Bounds on ground-state correlations in the spinless t–V model on the zigzag ladder at n = 1/2

Spinless fermions move on an infinite one-dimensional lattice. The bonds are of two types:
  α (first neighbours): j–(j+1), with t = 1, V = −0.5
  β (second neighbours): j–(j+2), with t = 0.5, V = −0.25
Each site has four bonds.

  H = Σ_bonds [−t T_ij + V q_i q_j],

with T_ij = c†_i c_j + h.c. and q_i = n_i − ½. There are n = 1/2 fermions per site, and e is the ground-state energy per site. What can be proved about ⟨q_0 q_2⟩ and ⟨T_02⟩ and about other local means, in any ground state averaged over the translations and point symmetries of H?

Bounds and proved ranges are rounded outwards (lower ends down, upper ends up). Percentages and ratios come from the printed numbers.

The state's expectation values (moments) have the given density, and obey four more kinds of constraint. Minimizing and maximizing a mean over all symmetric moments that do so is a semidefinite program, whose dual certifies the range.

Positivity: ⟨O†O⟩ ≥ 0 for every O on one bond, and for all linear combinations of the following. Operators are taken from windows: those of radius 0 to 7, counted in bonds, around the site 0 hold 1, 5, 9, 13, 17, 21, 25 and 29 sites. The largest supplies c_i. That of radius 5 supplies n_i; c†_i c_j; c_i c_j; q_i c_j. Here a pair i, j is a bond. Adjoints are included. Positivity is also imposed for all O on the sites 0 1 2 3 4 5. These involve 636 moments and give e ≥ −0.59783.

Energy: a ground state lies below every trial state. Uncorrelated sites, filled at random, have energy 0. A Hartree–Fock state with about equal densities on all sites gives e ≤ −0.59152. Matrix-product states of bond dimension 16, 40 and 100 give e ≤ −0.59299, −0.59411 and −0.59427. So the moments' energy is held below −0.59427.

Stationarity: ⟨[H, O]⟩ = 0 for every number-conserving O. A search among O of low degree gave five independent equations with no new moments, raising the bound to −0.59776.

Stability: the state is a ground state of H − μN for some chemical potential μ, so ⟨O†[H − μN, O]⟩ ≥ 0. This is imposed for linear combinations of one-site operators from the window of radius 5. Since μ is unknown, they have to conserve N. For Hermitian O it is the sum rule ⟨[O, [H, O]]⟩ ≥ 0:
  O = q_0 gives 2⟨T_01⟩ + ⟨T_02⟩ ≥ 0.

The table has the proved ranges as constraints are added, and then as some are weakened again.
constraints | ⟨q_0 q_2⟩ | ⟨T_02⟩ | seconds
single bonds and energy | −0.2500 to 0.2500 | −0.550 to 1.000 | <0.1
positivity and energy | −0.0197 to 0.0294 | 0.046 to 0.247 | 4
+ stationarity | −0.0138 to 0.0227 | 0.047 to 0.246 | 5
+ stability | −0.0138 to 0.0227 | 0.047 to 0.246 | 5
no energy ceiling | −0.1852 to 0.2500 | −0.253 to 0.641 | 4
no energy ceiling and no stability | −0.1855 to 0.2500 | −0.641 to 0.641 | 3
For ⟨q_0 q_2⟩, stationarity narrows the range by 26%. With no ceiling it is 12 times as wide. For ⟨T_02⟩, stationarity narrows the range hardly at all. With no ceiling it is 4.5 times as wide, and there stability cuts 30% of the range.

With all constraints, the proved ranges are these, beside uncertified values.
mean | bonds apart | proved range | best trial state | mean field
⟨T_02⟩ | 1 | 0.047 to 0.246 | 0.139 | 0.139
⟨T_01⟩ | 1 | 0.497 to 0.612 | 0.559 | 0.563
⟨T_03⟩ | 2 | −0.295 to −0.177 | −0.261 | −0.269
⟨T_04⟩ | 2 | −0.112 to 0.018 | −0.001 | −0.0001
⟨T_06⟩ | 3 | −0.004 to 0.204 | 0.123 | 0.130
⟨T_05⟩ | 3 | −0.047 to 0.154 | 0.037 | 0.042
⟨T_08⟩ | 4 | −0.175 to 0.055 | 0.00005 | −0.0005
⟨T_07⟩ | 4 | −0.147 to 0.062 | −0.117 | −0.128
⟨q_0 q_2⟩ | 1 | −0.0138 to 0.0227 | −0.0019 | −0.0048
⟨q_0 q_1⟩ | 1 | −0.085 to −0.043 | −0.068 | −0.079
⟨q_0 q_3⟩ | 2 | −0.034 to 0.019 | −0.017 | −0.018
⟨q_0 q_4⟩ | 2 | −0.038 to 0.038 | −0.004 | 0.000
⟨q_0 q_5⟩ | 3 | −0.051 to 0.052 | −0.002 | −0.0004
⟨q_0 q_6⟩ | 3 | −0.061 to 0.056 | −0.004 | −0.004
⟨q_0 q_8⟩ | 4 | −0.064 to 0.060 | −0.002 | 0.000
⟨q_0 q_7⟩ | 4 | −0.063 to 0.060 | −0.004 | −0.004

The ranges prove, for instance, ⟨T_01⟩ > ⟨T_02⟩ and ⟨q_0 q_2⟩ > ⟨q_0 q_1⟩. They exclude none of the mean-field values. The energy itself is known to 0.59% of the 0.59427 gained over the uncorrelated sites: −0.59776 ≤ e ≤ −0.59427.